A two-dimensional donor with Rashba and Dresselhaus couplings, in an in-plane Zeeman field

In effective atomic units, H = ½p² + ½σ_xp_y − 2.5σ_yp_x − σ_x − 1/r, with Pauli matrices σ. The Rashba and Dresselhaus constants are 1.5 and −1, with x along [110]. Enclose E, the lowest level with even parity under x → −x combined with σ_x, in the 2D continuum.

Bounds, including intermediate ones, are rounded outwards (lower ones down, upper ones up), and each ε up to which W ≥ 0 is proved is rounded down. Gaps and percentages come from the printed numbers.

Without the attraction, H₀ has the lowest band ½p² − √((½p_y − 1)² + (2.5p_x)²). At its minimum the spin makes an angle with the field whose cosine is 1/6, and the energy is E₀ = −2.5²/2 − 1²/12 = −77/24. Below, a label (m, spin) stands for its normalized projection on the mirror sector, so that m = 0 with ↑ has the spinor (|↑⟩ + |↓⟩)/√2.

Absorbing the coupling into a matrix gauge field costs at most (0.25 + 6.25)/2, so the diamagnetic inequality gives E ≥ −2 − 3.25 − 1 = −6.25. Giving 0.22p² to the attraction puts its lowest level in this sector, n = 1/2, at −2/0.44. Then the band of H₀ − 0.22p² starts at −2.5²/1.12 − 0.56·1²/12 ≥ −5.628. Together, E ≥ −10.174. From above, the trial function e^(−λr) with n, m, spin = 1/2, 0, ↑ has ⟨H⟩ = 0.5λ² − 2λ − 1, and λ = 2 gives E ≤ −3.

To prove E ≥ ε, show that H − ε has no negative eigenvalue. For a share t of the kinetic energy, write H − ε = [t(p² + λ²)/2 − 1/r] + W. The bracket is diagonal in the Sturmians, which are Coulomb functions with the common exponent λ and ⟨1/r⟩ = 1. Its entries are tλn − 1, with n = radial nodes + |m| + ½, so only the first few are negative. If W ≥ 0, then W ≥ WP(PWP)⁻¹PW for any projector P (Aronszajn), and with P on a few Sturmians that leaves a finite matrix. For one function φ, with w = ⟨s, Wφ⟩ on each Sturmian s, the determinant changes sign, so that one negative eigenvalue is lifted, if ⟨φ, Wφ⟩ + Σw²/(tλn − 1) < 0. Sturmians left out of a table have w = 0.

Take t = 0.34, λ = 3.5 and ε = −7.1. Then the band of H₀ − 0.17p² starts at −2.5²/1.32 − 0.66·1²/12 ≥ −4.78985. That is at least ε + tλ²/2 = −5.0175, so W ≥ 0. For the single Sturmian φ with n, m, spin = 1/2, 0, ↑,
  Wφ = [1.155/r + 0.975 + ½σ_xp_y − 2.5σ_yp_x − σ_x]φ.
The table has each operator's element between s and φ at λ = 1. By scaling, w is their sum with the weights 0.975/3.5 ≈ 0.278571, 0.5, −2.5 and −1/3.5 ≈ −0.285714, plus 1.155 for s = φ.
s (n, m, spin) | overlap | σ_xp_y | σ_yp_x | σ_x | w | tλn − 1 | w²/(tλn − 1)
1/2, 0, ↑ | 1/2 | 0 | 0 | 1/2 | 1.1514 | −0.405 | −3.2734
3/2, 0, ↑ | −1/2 | 0 | 0 | −1/2 | 0.0035715 | 0.785 | 1.62e-5
3/2, 1, ↑ | 0 | √2/4 | √2/4 | 0 | −0.70711 | 0.785 | 0.63695
3/2, 1, ↓ | 0 | √2/4 | −√2/4 | 0 | 1.0607 | 0.785 | 1.4332
The last column and ⟨φ, Wφ⟩ = 1.1514 add up to −0.052 < 0. That lifts the bracket's only negative entry, so E ≥ −7.1.

A mixture φ = Σ c·s does better, at t = 0.3, λ = 3 and ε = −5.99. Then the band of H₀ − 0.15p² starts at −2.5²/1.4 − 0.7·1²/12 ≥ −4.52262. That covers ε + tλ²/2 = −4.64. With ⟨X⟩ for ⟨s, Xφ⟩ at λ = 3,
  w = ⟨s, Wφ⟩ = 2.1·n·c + 1.49⟨1⟩ + 0.5⟨σ_xp_y⟩ − 2.5⟨σ_yp_x⟩ − ⟨σ_x⟩.
s (n, m, spin) | c | ⟨1⟩ | ⟨σ_xp_y⟩ | ⟨σ_yp_x⟩ | ⟨σ_x⟩ | w | tλn − 1 | w²/(tλn − 1)
1/2, 0, ↑ | 15 | 2.5000 | −0.35355 | 1.7678 | 2.5000 | 12.379 | −0.55 | −278.62
3/2, 0, ↑ | 0 | −2.5000 | 0 | 0 | −2.5000 | −1.2250 | 0.35 | 4.2875
3/2, 1, ↑ | 2 | 1.0000 | 5.3033 | 5.3033 | −1.5000 | −1.3166 | 0.35 | 4.9527
3/2, 1, ↓ | −3 | −1.5000 | 5.3033 | −5.3033 | 1.0000 | 3.2249 | 0.35 | 29.714
5/2, 0, ↑ | 0 | 0 | 0.353553 | −1.76777 | 0 | 4.5962 | 1.25 | 16.900
5/2, 1, ↑ | 0 | −0.57735 | 0 | 0 | 0.86603 | −1.7263 | 1.25 | 2.3841
5/2, 1, ↓ | 0 | 0.86603 | 0 | 0 | −0.57735 | 1.8677 | 1.25 | 2.7906
5/2, 2, ↑ | 0 | 0 | −2.5981 | −2.5981 | 0 | 5.1962 | 1.25 | 21.600
5/2, 2, ↓ | 0 | 0 | 1.73205 | −1.73205 | 0 | 5.1962 | 1.25 | 21.600
Here Σ cw = 173.4 and the last column sums to −174.4. Their total is negative, so E ≥ −5.99.

Now P takes all Sturmians with n ≤ N. The upper bound is Rayleigh–Ritz's in the same shells, with its own λ, and both are checked in interval arithmetic.
N | functions | λ | t | lower | upper | gap/binding | seconds, given λ
1/2 | 1 | 4 | 0.3 | −7.0 | −3.0 | 1.7 | 0.01
3/2 | 4 | 3.5 | 0.26 | −5.90 | −4.87 | 0.45 | 0.009
5/2 | 9 | 3.5 | 0.238 | −5.64 | −5.33 | 0.13 | 0.01
9/2 | 25 | 3.5 | 0.228 | −5.5135 | −5.494 | 0.0085 | 0.01
13/2 | 49 | 3.5 | 0.227 | −5.50628 | −5.50521 | 4.7e-4 | 0.02
19/2 | 100 | 3.5 | 0.227 | −5.5058679 | −5.5058557 | 5.3e-6 | 0.03
27/2 | 196 | 3.5 | 0.22 | −5.505863356 | −5.505863321 | 1.5e-8 | 0.04
The binding energy obeys 2.297529987 ≤ E₀ − E ≤ 2.297530023, and relative gaps use its lower end. The earlier lower bounds fall short of the best upper one by 32% (diamagnetic inequality), 203% (shared kinetic energy), 69% (one-function projection) and 21% (mixture).

Perturbation theory from −2 adds −1 at first order, and −3.25 (|m| = 1) at second order. Its total, −6.250, is below the best lower bound by 32% of the binding energy.

Keeping only the lowest angular momenta, at N = 13/2 and the same λ, with t searched afresh:
max abs(m) | its weight in ψ at N = 27/2 (uncertified) | lower | upper
0 | 0.6238 | −6.9 | −2.9
1 | 0.2738 | −5.88 | −5.01
2 | 0.0811 | −5.606 | −5.39
3 | 0.0160 | −5.526 | −5.482
4 | 0.0042 | −5.5108 | −5.5000

At N = 13/2 and λ = 3.5, a small t leaves more Sturmians with tλn < 1, and a large t makes W ≥ 0 fail sooner:
t | 1/(tλ) | W ≥ 0 is proved up to ε = | lower
0.02 | 14.3 | −3.393 | none found
0.06 | 4.76 | −3.771 | −5.520
0.1 | 2.86 | −4.160 | −5.5098
0.227 | 1.26 | −5.498 | −5.50628
0.45 | 0.635 | −8.484 | −8.49

The best Ritz function's moments (uncertified), with the first trial's in brackets, are ⟨1/r⟩ ≈ 4.46 (4.00), ⟨r⟩ ≈ 0.443 (0.500), ⟨σ_xp_y⟩ ≈ −0.193 (0), ⟨σ_yp_x⟩ ≈ 2.24 (0) and ⟨σ_x⟩ ≈ 0.434 (1.00).

Other levels, bounded the same way:
sector | level | lower | upper | level − E ≥ | ≤
odd mirror parity | 1 | −5.0029 | −5.0027 | 0.5029 | 0.5032

Varying the Zeeman field:
Zeeman field | E₀ | binding at least | at most
0 | −3.125 | 2.0345 | 2.0346
0.5 | −151/48 | 2.1644 | 2.1645
1 | −77/24 | 2.2975 | 2.2976
2 | −83/24 | 2.5580 | 2.5581
4 | −107/24 | 2.9341 | 2.9342